BH₂⁵⁺ as an unsymmetric line: a lower bound from the local energy of a Jastrow function, built term by term from a shortlist

Two electrons move around these fixed nuclei, with positions (x, y, z) in bohr:
  1: charge 5 at (0, 0, 0.002)
  2: charge 1 at (0, 0, 0.702)
  3: charge 1 at (0, 0, −0.978)
E is the ground-state energy. In atomic units, without the constant repulsion between the nuclei, H = −∇²/2 + V, where ∇ acts on the coordinates of both electrons, u is the distance between them, and V is 1/u plus the sum over electrons and nuclei of −(charge)/(distance). Write Δ for ∇².
A variational calculation with many Gaussians gives −26.929, a little above E (computed). The task is to prove a lower bound without a basis set.

Terms that are alike share a coefficient, and are written as sums:
  Σ is over all the nuclei
  Σ_A is over nucleus 1
  Σ_B is over nucleus 2
  Σ_C is over nucleus 3
  Σ_K is over the pair (1, 2), 0.70 apart
  Σ_L is over the pair (1, 3), 0.98 apart
  Σ_M is over the pair (2, 3), 1.7 apart
Inside a sum, a is an electron's distance from the first nucleus and b from the second. So |∇a| = 1 and Δa = 2/a, and c = ∇a·∇b is the cosine of the angle between the directions to the two nuclei. Also r² = x² + y² + z². A term for one electron stands for its sum over both.
Terms for both electrons depend on u and, inside a sum, on the electrons' distances a₁ and a₂ from the nucleus, on Hylleraas's coordinates s = a₁ + a₂ and t = a₁ − a₂, and on the scalar product h of their positions measured from it. In those terms p = a₁a₂, and c is instead h/p, the cosine of the angle between the electrons. Then
  |∇s|² = 2, |∇t|² = 2, |∇u|² = 2, |∇h|² = (s² + t²)/2, ∇s·∇t = 0, ∇s·∇u = s(1 − c)/u, ∇s·∇h = sc, ∇t·∇u = t(1 + c)/u, ∇t·∇h = −tc, ∇u·∇h = −u, Δs = 2s/p, Δt = −2t/p, Δu = 4/u, Δh = 0.
They may also use g = Σ(1/(0.03 + a²)), with a subscript for the electron.

The local energy of φ = exp(−S) is
  W = Hφ/φ = V + ΔS/2 − |∇S|²/2.
For any state ψ, integration by parts gives ⟨ψ|H − W|ψ⟩ = ∫|∇ψ − ψ∇φ/φ|²/2 ≥ 0, so E ≥ inf W (Barta's inequality). Here S must be finite inside the region. It may have cusps, but no kink across a surface, which would add a delta function to W. W is concave in the coefficients of S, so optimizing them is a convex problem with one constraint for each configuration, and only a few constraints are active. Adding a multiple of f to S changes W at the rate Δf/2 − ∇S·∇f. It can raise the best bound by at most its coefficient times the sum of these rates, weighted by the active constraints' Lagrange multipliers. Limits are for ε → 0⁺. Where W diverges, the constraint is that its leading coefficient is not negative, and the rates are those of that coefficient. The rates use the printed coefficients. Multipliers and optimized values are only computed. The multipliers add up to 1, apart from those where W diverges, and negligible ones are left out. “Proved” means that W ≥ the bound was verified for all configurations by interval arithmetic on boxes, with 1/r as a coordinate far away, and with each pole bounded through its coefficient. In six dimensions that is costly, so only the last S is proved. To keep it affordable, the optimization holds the coefficient of each pole at a nucleus above 0.06, and that of 1/u above 0.15. The proved bound is rounded down, and the gaps and the final percentage come from the printed energies.

Start with S = α Σ_A(a) + β Σ_B(a) + γ Σ_C(a), a product of orbitals on all the nuclei. W's poles at the nuclei must not be negative, so α ≥ 5, β ≥ 1 and γ ≥ 1. But far away all the ∇a are parallel, so |∇S|² tends to at least 98, and the best bound is only −49. S needs each cusp only near its own nucleus.

The first new term comes from a scan of logarithms and reciprocals of sums over the nuclei, with constants sized from the charges and the variational calculation. Every candidate in turn is added, with all the coefficients roughly optimized, and one is picked by how much of the gap to the computed E it closes, with a penalty for its length. The other candidates shown are sampled afterwards, favouring those that gain, but leaving out any that beat it or nearly tie.

Round 1. About 170 candidates are tried for a term δf, including these:
  f = ln(5 Σ_A(exp(−2.5a)) + Σ_B(exp(−2.5a)) + Σ_C(exp(−2.5a))).
  f = ln(Σ_A(exp(−6a)) + 0.7 Σ_B(exp(−6a)) + Σ_C(exp(−6a))).
  f = 1/Σ(1/(1 + a)), for which, with m for the sum, ∇m = Σ((−1/(1 + a)²)∇a), Δm = Σ(2/(1 + a)³ − 2/(a(1 + a)²)) and Δf = 2|∇m|²/m³ − Δm/m².
  f = ln(Σ_A(exp(−4a)) + 0.5 Σ_B(exp(−4a)) + Σ_C(exp(−4a))).
  f = ln(Σ_A(exp(−10a)) + Σ_B(exp(−10a)) + 5 Σ_C(exp(−10a))).
With all the coefficients optimized again:
  f | best δ | bound
  ln(5 Σ_A(exp(−2.5a)) + Σ_B(exp(−2.5a)) + Σ_C(exp(−2.5a))) | −1.1 | −28.6
  ln(Σ_A(exp(−6a)) + 0.7 Σ_B(exp(−6a)) + Σ_C(exp(−6a))) | −0.17 | −29.6
  1/Σ(1/(1 + a)) | 6.6 | −29.2
  ln(Σ_A(exp(−4a)) + 0.5 Σ_B(exp(−4a)) + Σ_C(exp(−4a))) | −0.31 | −28.9
  ln(Σ_A(exp(−10a)) + Σ_B(exp(−10a)) + 5 Σ_C(exp(−10a))) | −0.090 | −31.4
Keep ln(5 Σ_A(exp(−2.5a)) + Σ_B(exp(−2.5a)) + Σ_C(exp(−2.5a))), so that S = α Σ_A(a) + β Σ_B(a) + γ Σ_C(a) + δ ln(5 Σ_A(exp(−2.5a)) + Σ_B(exp(−2.5a)) + Σ_C(exp(−2.5a))).
Refined further, the optimum has δ ≈ −1.05, γ ≈ −0.115, β ≈ −0.115 and α ≈ 2.56, and before rounding gives inf W ≈ −28.61 (computed), which leaves a gap of 1.7 to the computed E.
At the optimum, the active constraints are:
  (1) electron 1 at (−0.22, 0, 0.2), 0.30 from nucleus 1; electron 2 at (0.28, 0, −0.24), 0.37 from nucleus 1; u ≈ 0.67: multiplier 1
  (2) electron 1 at (ε, 0, 0.002), on nucleus 1; electron 2 at (4.4, 0, 0.6), 4.4 from nuclei 1 and 2; u ≈ 4.4: εW → α − 2.38δ − 5 (to three digits), multiplier 3.6

Later terms often gain nothing until others are there, so a larger search, which is not shown, first makes a shortlist. From about 320 simple terms, sized in the same way, it adds many to S, picking each to reduce the mean square of W's shortfall below a goal near the computed E. It then drops the least useful of them until 10 are left, and repeats the adding and dropping twice more.
The later rounds go back to the S of round 1, and only decide in what order to add these terms, and when to stop. Each optimizes roughly with every unused one, then fully with the three that look best, and keeps the best of those. Their pairs are tried too, and the best pair is kept instead if it does clearly better and none of the three gains much alone. Only then are the pairs shown, without near-ties. A few other terms are drawn at random for comparison. They are never kept, and are left out if they nearly tie with the best of the three, or beat it.

Round 2. The shortlist has 10 candidates for a term ηf, and these look best:
  f = Σ(u/(1 + s)), Δf = Σ(4/(u(1 + s)) − 2s(1 − c)/(u(1 + s)²) − 2su/(p(1 + s)²) + 4u/(1 + s)³).
  f = Σ_K(1/(0.02 + ab)), Δf = Σ_K(−2a/(b(0.02 + ab)²) − 2b/(a(0.02 + ab)²) − 2c/(0.02 + ab)² + 2a²/(0.02 + ab)³ + 2b²/(0.02 + ab)³ + 4abc/(0.02 + ab)³).
  f = Σ(h/(1 + s)³), Δf = Σ(−6hs/(p(1 + s)⁴) − 6sc/(1 + s)⁴ + 24h/(1 + s)⁵).
Others, for comparison:
  f = Σ_K(ln(a² + b²)), Δf = Σ_K(12/(a² + b²) − 4a²/(a² + b²)² − 4b²/(a² + b²)² − 8abc/(a² + b²)²).
  f = Σ(1/((0.05 + a₁²)(0.05 + a₂²))).
  f = (g₁ − g₂)².
One term drawn for comparison is left out, because its weighted sum of rates is unreliable.
With all the coefficients optimized again:
  f | rates at (1), (2) | weighted sum | best η | bound
  Σ(u/(1 + s)) | −8.5, −0.15 | −9.0 | −0.088 | −28.12
  Σ_K(1/(0.02 + ab)) | 99, −1700 | −6000 | −0.000036 | −28.39
  Σ(h/(1 + s)³) | 0.95, 0 | 0.95 | 0.33 | −28.33
  Σ_K(ln(a² + b²)) | 0.21, 0 | 0.21 | no gain (meaning under about 1% of what is left to gain)
  Σ(1/((0.05 + a₁²)(0.05 + a₂²))) | 1400, 0 | 1400 | 0.00021 | −28.35
  (g₁ − g₂)² | 2900, 0 | 2900 | 0.0000071 | −28.59
Keep Σ(u/(1 + s)), so that S = α Σ_A(a) + β Σ_B(a) + γ Σ_C(a) + δ ln(5 Σ_A(exp(−2.5a)) + Σ_B(exp(−2.5a)) + Σ_C(exp(−2.5a))) + η Σ(u/(1 + s)).
Refined further, the optimum has η ≈ −0.0918, δ ≈ −0.969, γ ≈ −0.162, β ≈ −0.166 and α ≈ 2.76, and before rounding gives inf W ≈ −28.12 (computed), which leaves a gap of 1.2.
At the optimum, the active constraints are:
  (1) electron 1 at (0.1, 0, −0.07), 0.12 from nucleus 1; electron 2 at (0.68, 0, −0.28), 0.74 from nucleus 1; u ≈ 0.62: multiplier 0.34
  (2) electron 1 at (0, 0, 0.27), 0.27 from nucleus 1; electron 2 at (0, 0, −0.32), 0.32 from nucleus 1; u ≈ 0.59: multiplier 0.34
  (3) electron 1 at (0.1, 0, 0.09), 0.13 from nucleus 1; electron 2 at (0.73, 0, 0.24), 0.77 from nucleus 1; u ≈ 0.65: multiplier 0.32
  (4) electron 1 at (ε, 0, 0.002), on nucleus 1; electron 2 at (1/ε, 0, −0.1/ε), far away: εW → α − 2.38δ − 5 (to three digits), multiplier 1.3

Round 3. The shortlist has nine candidates for a term ζf, and these look best:
  f = Σ_A(t²/(0.5 + s + u)), Δf = Σ_A(4/(0.5 + s + u) − 4t²/(p(0.5 + s + u)) − 4t²(2 + c)/(u(0.5 + s + u)²) − 2st²/(p(0.5 + s + u)²) + 4st²(1 − c)/(u(0.5 + s + u)³) + 8t²/(0.5 + s + u)³).
  f = Σ_A(t²/((0.3 + s)(0.3 + u))).
  f = Σ(h/(1 + s)³).
Others, for comparison:
  f = ln(0.1 Σ_A(exp(−6a)) + Σ_B(exp(−6a)) + Σ_C(exp(−6a))).
  f = Σ_L(b/(0.2 + a)), Δf = Σ_L(2/(b(0.2 + a)) − 2b/(a(0.2 + a)²) − 2c/(0.2 + a)² + 2b/(0.2 + a)³).
With all the coefficients optimized again:
  f | rates at (1), (2), (3), (4) | weighted sum | best ζ | bound
  Σ_A(t²/(0.5 + s + u)) | −3.6, 1.2, −3.2, −1.3 | −3.5 | −0.19 | −27.98
  Σ_A(t²/((0.3 + s)(0.3 + u))) | −7.7, 2.5, −6.5, 0 | −3.8 | −0.090 | −27.97
  Σ(h/(1 + s)³) | −1.1, 0.75, −0.95, 0 | −0.42 | −1.2 | −27.78
  ln(0.1 Σ_A(exp(−6a)) + Σ_B(exp(−6a)) + Σ_C(exp(−6a))) | 10, −16, 11, −5.1 | −5.2 | −0.0059 | −28.10
  Σ_L(b/(0.2 + a)) | 21, 28, −6.2, −25 | −18 | −0.0019 | −28.10
Keep Σ(h/(1 + s)³), so that S = α Σ_A(a) + β Σ_B(a) + γ Σ_C(a) + δ ln(5 Σ_A(exp(−2.5a)) + Σ_B(exp(−2.5a)) + Σ_C(exp(−2.5a))) + η Σ(u/(1 + s)) + ζ Σ(h/(1 + s)³).
Refined further, the optimum has ζ ≈ −1.23, η ≈ −0.242, δ ≈ −1.04, γ ≈ −0.147, β ≈ −0.149 and α ≈ 2.6, and before rounding gives inf W ≈ −27.78 (computed), which leaves a gap of 0.85.
At the optimum, the active constraints are:
  (1) electron 1 at (−0.21, 0, 0.17), 0.27 from nucleus 1; electron 2 at (0.31, 0, −0.21), 0.38 from nucleus 1; u ≈ 0.64: multiplier 0.5
  (2) electron 1 at (0.14, 0, −0.12), 0.19 from nucleus 1; electron 2 at (0.56, 0, −0.34), 0.66 from nucleus 1; u ≈ 0.47: multiplier 0.34
  (3) electron 1 at (0.01, 0, 0.12), 0.12 from nucleus 1; electron 2 at (0.04, 0, 0.34), 0.34 from nucleus 1; u ≈ 0.22: multiplier 0.13
  (4) electron 1 at (0, 0, 0.19), 0.19 from nucleus 1; electron 2 at (0, 0, 1.07), 0.37 from nucleus 2; u ≈ 0.88: multiplier 0.03
  (5) electron 1 at (ε, 0, 0.002), on nucleus 1; electron 2 at (1/ε, 0, −0.3/ε), far away: εW → α − 2.38δ − 5 (to three digits), multiplier 2.4

Round 4. The shortlist has eight candidates for a term κf, and those that look best include these:
  f = Σ(t²u/(0.5 + s)³), Δf = Σ(4t²(2 + c)/(u(0.5 + s)³) + 4u/(0.5 + s)³ − 4t²u/(p(0.5 + s)³) + 6st²(c − 1)/(u(0.5 + s)⁴) − 6st²u/(p(0.5 + s)⁴) + 24t²u/(0.5 + s)⁵).
  f = Σ_K(1/(0.02 + ab)).
Others, for comparison:
  f = Σ(u/(0.5 + s)), Δf = Σ(4/(u(0.5 + s)) − 2s(1 − c)/(u(0.5 + s)²) − 2su/(p(0.5 + s)²) + 4u/(0.5 + s)³).
  f = ln(Σ(1/(0.1 + a)⁴)), for which, with m for the sum, ∇m = Σ((−4/(0.1 + a)⁵)∇a), Δm = Σ(20/(0.1 + a)⁶ − 8/(a(0.1 + a)⁵)) and Δf = Δm/m − |∇m|²/m².
  f = ln(Σ_A(exp(−4a)) + 30 Σ_B(exp(−4a)) + Σ_C(exp(−4a))).
  f = Σ_M(ln(0.05 + (a − b)²)), Δf = Σ_M(4(a − b)/(a(0.05 + (a − b)²)) − 4(a − b)/(b(0.05 + (a − b)²)) + 4(1 − c)/(0.05 + (a − b)²) + 8(a − b)²(c − 1)/(0.05 + (a − b)²)²).
One more from the shortlist is left out, because its weighted sum of rates is unreliable.
With all the coefficients optimized again:
  f | rates at (1), (2), (3), (4), (5) | weighted sum | best κ | bound
  Σ(t²u/(0.5 + s)³) | 0.52, 1.8, 2.3, 3.1, 0 | 1.3 | 0.047 | −27.72
  Σ_K(1/(0.02 + ab)) | 110, 180, 49, 76, −1700 | −4000 | −0.000034 | −27.69
  Σ(u/(0.5 + s)) | −10.3, 8.66, 19.9, 3.11, 0 | 0.47 | 0.11 | −27.75
  ln(Σ(1/(0.1 + a)⁴)) | 57, 41, 13, 53, −40 | −50 | −0.0020 | −27.72
  ln(Σ_A(exp(−4a)) + 30 Σ_B(exp(−4a)) + Σ_C(exp(−4a))) | 2.62, 21.4, −44.7, −13.3, −1.41 | −1.0 | no gain
  Σ_M(ln(0.05 + (a − b)²)) | −18.7, 61.4, −68.5, −39.3, 0 | 1.4 | no gain
Keep Σ_K(1/(0.02 + ab)), so that S = α Σ_A(a) + β Σ_B(a) + γ Σ_C(a) + δ ln(5 Σ_A(exp(−2.5a)) + Σ_B(exp(−2.5a)) + Σ_C(exp(−2.5a))) + η Σ(u/(1 + s)) + ζ Σ(h/(1 + s)³) + κ Σ_K(1/(0.02 + ab)).
Refined further, the optimum has κ ≈ −0.0000328, ζ ≈ −1.14, η ≈ −0.222, δ ≈ −0.993, γ ≈ −0.131, β ≈ −0.128 and α ≈ 2.64, and before rounding gives inf W ≈ −27.69 (computed), which leaves a gap of 0.76.
At the optimum, the active constraints are:
  (1) electron 1 at (−0.15, 0, 0.08), 0.17 from nucleus 1; electron 2 at (0.48, 0, −0.17), 0.51 from nucleus 1; u ≈ 0.68: multiplier 0.48
  (2) electron 1 at (0.066, 0, −0.096), 0.12 from nucleus 1; electron 2 at (0.343, 0, −0.354), 0.49 from nucleus 1; u ≈ 0.38: multiplier 0.31
  (3) electron 1 at (0.02, 0, 0.09), 0.090 from nucleus 1; electron 2 at (0.11, 0, 0.32), 0.34 from nucleus 1; u ≈ 0.25: multiplier 0.11
  (4) electron 1 at (0, 0, 0.16), 0.16 from nucleus 1; electron 2 at (0, 0, 1.05), 0.35 from nucleus 2; u ≈ 0.89: multiplier 0.1
  (5) electron 1 at (ε, 0, 0.002), on nucleus 1; electron 2 at (1/ε, 0, −0.3/ε), far away: εW → α − 2.38δ − 1750κ − 5 (to three digits), multiplier 0.11

Round 5. The shortlist has seven candidates for a term νf, and these look best:
  f = Σ_A(t⁴/(0.2 + s)⁴), Δf = Σ_A(24t²/(0.2 + s)⁴ − 8t⁴/(p(0.2 + s)⁴) − 8st⁴/(p(0.2 + s)⁵) + 40t⁴/(0.2 + s)⁶).
  f = Σ_A(t²/((0.3 + s)(0.3 + u))).
  f = Σ_A(t²/(0.5 + s + u)).
Others, for comparison:
  f = ln(Σ_A(exp(−10a)) + 0.03 Σ_B(exp(−10a)) + Σ_C(exp(−10a))).
  f = z/√(0.05 + r²), Δf = 3r²z/((0.05 + r²)²√(0.05 + r²)) − 5z/((0.05 + r²)√(0.05 + r²)).
With all the coefficients optimized again:
  f | rates at (1), (2), (3), (4), (5) | weighted sum | best ν | bound
  Σ_A(t⁴/(0.2 + s)⁴) | 2.1, 2.3, 2.4, 1.4, 0 | 2.1 | 0.019 | −27.66
  Σ_A(t²/((0.3 + s)(0.3 + u))) | 1.1, −7.9, −10, −4.9, 0 | −3.5 | −0.070 | −27.59
  Σ_A(t²/(0.5 + s + u)) | 0.087, −2.5, −2.5, −3.1, −1.2 | −1.5 | −0.27 | −27.47
  ln(Σ_A(exp(−10a)) + 0.03 Σ_B(exp(−10a)) + Σ_C(exp(−10a))) | 17, −1.5, −46, 5.6, −10 | 2.1 | no gain
  z/√(0.05 + r²) | −10, 30, −42, −28, 0 | −2.9 | no gain
Keep Σ_A(t²/(0.5 + s + u)), so that S = α Σ_A(a) + β Σ_B(a) + γ Σ_C(a) + δ ln(5 Σ_A(exp(−2.5a)) + Σ_B(exp(−2.5a)) + Σ_C(exp(−2.5a))) + η Σ(u/(1 + s)) + ζ Σ(h/(1 + s)³) + κ Σ_K(1/(0.02 + ab)) + ν Σ_A(t²/(0.5 + s + u)).
Refined further, the optimum has ν ≈ −0.27, κ ≈ −0.000101, ζ ≈ −0.398, η ≈ −0.162, δ ≈ −0.792, γ ≈ −0.044, β ≈ −0.0349 and α ≈ 3, and before rounding gives inf W ≈ −27.47 (computed), which leaves a gap of 0.54.
At the optimum, the active constraints are:
  (1) electron 1 at (0.12, 0, −0.11), 0.16 from nucleus 1; electron 2 at (−0.14, 0, 0.13), 0.19 from nucleus 1; u ≈ 0.35: multiplier 0.49
  (2) electron 1 at (0.17, 0, −0.03), 0.17 from nucleus 1; electron 2 at (0.64, 0, −0.14), 0.66 from nucleus 1; u ≈ 0.48: multiplier 0.4
  (3) electron 1 at (0, 0, 0.86), 0.16 from nucleus 2; electron 2 at (0, 0, 0.2), 0.20 from nucleus 1; u ≈ 0.66: multiplier 0.07
  (4) electron 1 at (0.13, 0, 0.07), 0.15 from nucleus 1; electron 2 at (0.47, 0, 0.28), 0.55 from nucleus 1; u ≈ 0.40: multiplier 0.04
  (5) electron 1 at (ε², 0, 0.002), on nucleus 1; electron 2 at (0.9ε, 0, 0.002 − 0.5ε), on nucleus 1; u → 0: ε²W → α − 2.38δ − 1750κ − 5 (to three digits), multiplier 0.13

Round 6. The shortlist has six candidates for a term τf, and these look best:
  f = Σ_A(t⁴/(0.2 + s)⁴).
  f = Σ(t²u/(0.5 + s)³).
  f = Σ_A(t²/(0.5 + s)³), Δf = Σ_A(4/(0.5 + s)³ − 4t²/(p(0.5 + s)³) − 6st²/(p(0.5 + s)⁴) + 24t²/(0.5 + s)⁵).
Others, for comparison:
  f = ln(2 Σ_A(exp(−2.5a)) + Σ_B(exp(−2.5a)) + Σ_C(exp(−2.5a))).
  f = Σ_A(u²/(1 + s)²), Δf = Σ_A(12/(1 + s)² − 8s(1 − c)/(1 + s)³ − 4su²/(p(1 + s)³) + 12u²/(1 + s)⁴).
With all the coefficients optimized again:
  f | rates at (1), (2), (3), (4), (5) | weighted sum | best τ | bound
  Σ_A(t⁴/(0.2 + s)⁴) | 0.083, 2.4, 2.2, 2.5, 0 | 1.3 | 0.070 | −27.39
  Σ(t²u/(0.5 + s)³) | 1.1, 1.8, 3.3, 1.8, 0 | 1.6 | 0.21 | −27.28
  Σ_A(t²/(0.5 + s)³) | 3.2, 0.58, 0.62, 0.17, 0 | 1.9 | 0.062 | −27.39
  ln(2 Σ_A(exp(−2.5a)) + Σ_B(exp(−2.5a)) + Σ_C(exp(−2.5a))) | −3.7, 6.9, −1.8, 2.5, −2.2 | 0.64 | 0.24 | −27.42
  Σ_A(u²/(1 + s)²) | −1.4, 2.3, 2.0, 2.5, 0 | 0.47 | 0.19 | −27.42
Keep Σ(t²u/(0.5 + s)³), so that S = α Σ_A(a) + β Σ_B(a) + γ Σ_C(a) + δ ln(5 Σ_A(exp(−2.5a)) + Σ_B(exp(−2.5a)) + Σ_C(exp(−2.5a))) + η Σ(u/(1 + s)) + ζ Σ(h/(1 + s)³) + κ Σ_K(1/(0.02 + ab)) + ν Σ_A(t²/(0.5 + s + u)) + τ Σ(t²u/(0.5 + s)³).
Refined further, the optimum has τ ≈ 0.213, ν ≈ −0.333, κ ≈ −0.000088, ζ ≈ −0.47, η ≈ −0.197, δ ≈ −0.919, γ ≈ −0.0657, β ≈ −0.0596 and α ≈ 2.72, and before rounding gives inf W ≈ −27.29 (computed), which leaves a gap of 0.36.
At the optimum, the active constraints with the largest multipliers are:
  (1) electron 1 at (−0.025, 0, −0.118), 0.12 from nucleus 1; electron 2 at (0.231, 0, 0.223), 0.32 from nucleus 1; u ≈ 0.43: multiplier 0.452
  (2) electron 1 at (0.11, 0, 0.1), 0.15 from nucleus 1; electron 2 at (0.36, 0, 0.22), 0.42 from nucleus 1; u ≈ 0.28: multiplier 0.27
  (3) electron 1 at (0.42, 0, −0.05), 0.42 from nucleus 1; electron 2 at (−1/ε, 0, 0.1/ε), far away: multiplier 0.11
  (4) electron 1 at (0.08, 0, −0.13), 0.15 from nucleus 1; electron 2 at (0.41, 0, −0.19), 0.45 from nucleus 1; u ≈ 0.34: multiplier 0.11

Round 7. The shortlist has five candidates for a term ξf, and these look best:
  f = ln(0.5 Σ_A(exp(−5a)) + Σ_B(exp(−5a)) + Σ_C(exp(−5a))).
  f = ln(Σ_A(exp(−4a)) + 0.7 Σ_B(exp(−4a)) + Σ_C(exp(−4a))).
  f = Σ_A(t⁴/(0.2 + s)⁴).
Others, for comparison:
  f = Σ_A(1/(0.5 + s)), Δf = Σ_A(4/(0.5 + s)³ − 2s/(p(0.5 + s)²)).
  f = ln(Σ_A(exp(−4a)) + Σ_B(exp(−4a)) + 5 Σ_C(exp(−4a))).
  f = Σ_B(t²/(1 + s + u)), Δf = Σ_B(4/(1 + s + u) − 4t²/(p(1 + s + u)) − 4t²(2 + c)/(u(1 + s + u)²) − 2st²/(p(1 + s + u)²) + 4st²(1 − c)/(u(1 + s + u)³) + 8t²/(1 + s + u)³).
With all the coefficients optimized again:
  f | best ξ | bound
  ln(0.5 Σ_A(exp(−5a)) + Σ_B(exp(−5a)) + Σ_C(exp(−5a))) | 0.0082 | −27.28
  ln(Σ_A(exp(−4a)) + 0.7 Σ_B(exp(−4a)) + Σ_C(exp(−4a))) | 0.076 | −27.25
  Σ_A(t⁴/(0.2 + s)⁴) | 0.014 | −27.27
  Σ_A(1/(0.5 + s)) | no gain
  ln(Σ_A(exp(−4a)) + Σ_B(exp(−4a)) + 5 Σ_C(exp(−4a))) | 0.0069 | −27.27
  Σ_B(t²/(1 + s + u)) | no gain
Some pairs, as ξf + θg:
  f | g | best ξ, θ | bound
  ln(Σ_A(exp(−4a)) + 0.7 Σ_B(exp(−4a)) + Σ_C(exp(−4a))) | Σ_A(t⁴/(0.2 + s)⁴) | 0.079, 0.021 | −27.22
  ln(Σ_A(exp(−4a)) + 0.7 Σ_B(exp(−4a)) + Σ_C(exp(−4a))) | ln(0.5 Σ_A(exp(−5a)) + Σ_B(exp(−5a)) + Σ_C(exp(−5a))) | 0.12, −0.016 | −27.23
  Σ_A(t⁴/(0.2 + s)⁴) | ln(0.5 Σ_A(exp(−5a)) + Σ_B(exp(−5a)) + Σ_C(exp(−5a))) | 0.020, 0.012 | −27.26
Keep ln(Σ_A(exp(−4a)) + 0.7 Σ_B(exp(−4a)) + Σ_C(exp(−4a))) and Σ_A(t⁴/(0.2 + s)⁴), so that S = α Σ_A(a) + β Σ_B(a) + γ Σ_C(a) + δ ln(5 Σ_A(exp(−2.5a)) + Σ_B(exp(−2.5a)) + Σ_C(exp(−2.5a))) + η Σ(u/(1 + s)) + ζ Σ(h/(1 + s)³) + κ Σ_K(1/(0.02 + ab)) + ν Σ_A(t²/(0.5 + s + u)) + τ Σ(t²u/(0.5 + s)³) + ξ ln(Σ_A(exp(−4a)) + 0.7 Σ_B(exp(−4a)) + Σ_C(exp(−4a))) + θ Σ_A(t⁴/(0.2 + s)⁴).
Refined further, the optimum has θ ≈ 0.0207, ξ ≈ 0.0782, τ ≈ 0.171, ν ≈ −0.324, κ ≈ −0.000089, ζ ≈ −0.46, η ≈ −0.192, δ ≈ −1.12, γ ≈ −0.0689, β ≈ −0.0632 and α ≈ 2.53, and before rounding gives inf W ≈ −27.221 (computed), which leaves a gap of 0.29.
At the optimum, the active constraints with the largest multipliers are:
  (1) electron 1 at (0.15, 0, 0.07), 0.16 from nucleus 1; electron 2 at (0.37, 0, 0.32), 0.49 from nucleus 1; u ≈ 0.33: multiplier 0.28
  (2) electron 1 at (−0.04, 0, −0.17), 0.18 from nucleus 1; electron 2 at (0.15, 0, 0.35), 0.38 from nuclei 1 and 2; u ≈ 0.55: multiplier 0.26
  (3) electron 1 at (−0.03, 0, −0.16), 0.16 from nucleus 1; electron 2 at (0.16, 0, 0.12), 0.20 from nucleus 1; u ≈ 0.34: multiplier 0.14
  (4) electron 1 at (0.41, 0, −0.07), 0.42 from nucleus 1; electron 2 at (−1/ε, 0, 0.2/ε), far away: multiplier 0.12

Round 8. The shortlist has three candidates for a term ωf:
  f = ln(0.5 Σ_A(exp(−5a)) + Σ_B(exp(−5a)) + Σ_C(exp(−5a))).
  f = Σ_A(t²/((0.3 + s)(0.3 + u))).
  f = Σ_A(t²/(0.5 + s)³).
Others, for comparison:
  f = Σ_A(t²/(1 + s + u)²), Δf = Σ_A(4/(1 + s + u)² − 4t²/(p(1 + s + u)²) − 8t²(2 + c)/(u(1 + s + u)³) − 4st²/(p(1 + s + u)³) + 12st²(1 − c)/(u(1 + s + u)⁴) + 24t²/(1 + s + u)⁴).
  f = Σ_B(u²/(0.5 + s)³), Δf = Σ_B(12/(0.5 + s)³ − 12s(1 − c)/(0.5 + s)⁴ − 6su²/(p(0.5 + s)⁴) + 24u²/(0.5 + s)⁵).
With all the coefficients optimized again:
  f | best ω | bound
  ln(0.5 Σ_A(exp(−5a)) + Σ_B(exp(−5a)) + Σ_C(exp(−5a))) | −0.014 | −27.207
  Σ_A(t²/((0.3 + s)(0.3 + u))) | −0.018 | −27.215
  Σ_A(t²/(0.5 + s)³) | 0.017 | −27.216
  Σ_A(t²/(1 + s + u)²) | −0.12 | −27.215
  Σ_B(u²/(0.5 + s)³) | 0.049 | −27.216
Some pairs, as ωf + σg:
  f | g | best ω, σ | bound
  ln(0.5 Σ_A(exp(−5a)) + Σ_B(exp(−5a)) + Σ_C(exp(−5a))) | Σ_A(t²/(0.5 + s)³) | −0.022, 0.027 | −27.197
  Σ_A(t²/((0.3 + s)(0.3 + u))) | Σ_A(t²/(0.5 + s)³) | −0.086, 0.12 | −27.155
  ln(0.5 Σ_A(exp(−5a)) + Σ_B(exp(−5a)) + Σ_C(exp(−5a))) | Σ_A(t²/((0.3 + s)(0.3 + u))) | −0.0091, −0.0088 | −27.205
Keep Σ_A(t²/((0.3 + s)(0.3 + u))) and Σ_A(t²/(0.5 + s)³), so that S = α Σ_A(a) + β Σ_B(a) + γ Σ_C(a) + δ ln(5 Σ_A(exp(−2.5a)) + Σ_B(exp(−2.5a)) + Σ_C(exp(−2.5a))) + η Σ(u/(1 + s)) + ζ Σ(h/(1 + s)³) + κ Σ_K(1/(0.02 + ab)) + ν Σ_A(t²/(0.5 + s + u)) + τ Σ(t²u/(0.5 + s)³) + ξ ln(Σ_A(exp(−4a)) + 0.7 Σ_B(exp(−4a)) + Σ_C(exp(−4a))) + θ Σ_A(t⁴/(0.2 + s)⁴) + ω Σ_A(t²/((0.3 + s)(0.3 + u))) + σ Σ_A(t²/(0.5 + s)³).
Refined further, the optimum has σ ≈ 0.129, ω ≈ −0.0919, θ ≈ 0.0179, ξ ≈ 0.0561, τ ≈ 0.0747, ν ≈ −0.221, κ ≈ −0.000109, ζ ≈ −0.674, η ≈ −0.221, δ ≈ −0.973, γ ≈ −0.0601, β ≈ −0.0488 and α ≈ 2.81, and before rounding gives inf W ≈ −27.155 (computed), which leaves a gap of 0.23.

Round 9. The shortlist has one candidate for a term λf:
  f = ln(0.5 Σ_A(exp(−5a)) + Σ_B(exp(−5a)) + Σ_C(exp(−5a))).
Another, for comparison:
  f = (g₁ − g₂)²/(0.5 + u).
With all the coefficients optimized again:
  f | best λ | bound
  ln(0.5 Σ_A(exp(−5a)) + Σ_B(exp(−5a)) + Σ_C(exp(−5a))) | −0.013 | −27.138
  (g₁ − g₂)²/(0.5 + u) | no gain
Keep ln(0.5 Σ_A(exp(−5a)) + Σ_B(exp(−5a)) + Σ_C(exp(−5a))), so that S = α Σ_A(a) + β Σ_B(a) + γ Σ_C(a) + δ ln(5 Σ_A(exp(−2.5a)) + Σ_B(exp(−2.5a)) + Σ_C(exp(−2.5a))) + η Σ(u/(1 + s)) + ζ Σ(h/(1 + s)³) + κ Σ_K(1/(0.02 + ab)) + ν Σ_A(t²/(0.5 + s + u)) + τ Σ(t²u/(0.5 + s)³) + ξ ln(Σ_A(exp(−4a)) + 0.7 Σ_B(exp(−4a)) + Σ_C(exp(−4a))) + θ Σ_A(t⁴/(0.2 + s)⁴) + ω Σ_A(t²/((0.3 + s)(0.3 + u))) + σ Σ_A(t²/(0.5 + s)³) + λ ln(0.5 Σ_A(exp(−5a)) + Σ_B(exp(−5a)) + Σ_C(exp(−5a))).
Refined further, the optimum has λ ≈ −0.0131, σ ≈ 0.125, ω ≈ −0.0846, θ ≈ 0.0131, ξ ≈ 0.113, τ ≈ 0.092, ν ≈ −0.245, κ ≈ −0.0000911, ζ ≈ −0.633, η ≈ −0.216, δ ≈ −1.1, γ ≈ −0.0628, β ≈ −0.0557 and α ≈ 2.67, and before rounding gives inf W ≈ −27.138 (computed), which leaves a gap of 0.21.

With the coefficients rounded one at a time, optimizing the rest again, and with room left for the interval arithmetic,
  S = 2.674 Σ_A(a) − 0.053 Σ_B(a) − 0.06 Σ_C(a) − 1.09 ln(5 Σ_A(exp(−2.5a)) + Σ_B(exp(−2.5a)) + Σ_C(exp(−2.5a))) − 0.212 Σ(u/(1 + s)) − 0.6 Σ(h/(1 + s)³) − 0.00009 Σ_K(1/(0.02 + ab)) − 0.24 Σ_A(t²/(0.5 + s + u)) + 0.09 Σ(t²u/(0.5 + s)³) + 0.11 ln(Σ_A(exp(−4a)) + 0.7 Σ_B(exp(−4a)) + Σ_C(exp(−4a))) + 0.01 Σ_A(t⁴/(0.2 + s)⁴) − 0.09 Σ_A(t²/((0.3 + s)(0.3 + u))) + 0.13 Σ_A(t²/(0.5 + s)³) − 0.013 ln(0.5 Σ_A(exp(−5a)) + Σ_B(exp(−5a)) + Σ_C(exp(−5a)))
is proved to give E ≥ −27.16. Without the electrons' repulsion the energy would be −29.90 (computed), so the bound recovers about 92% of what the repulsion adds.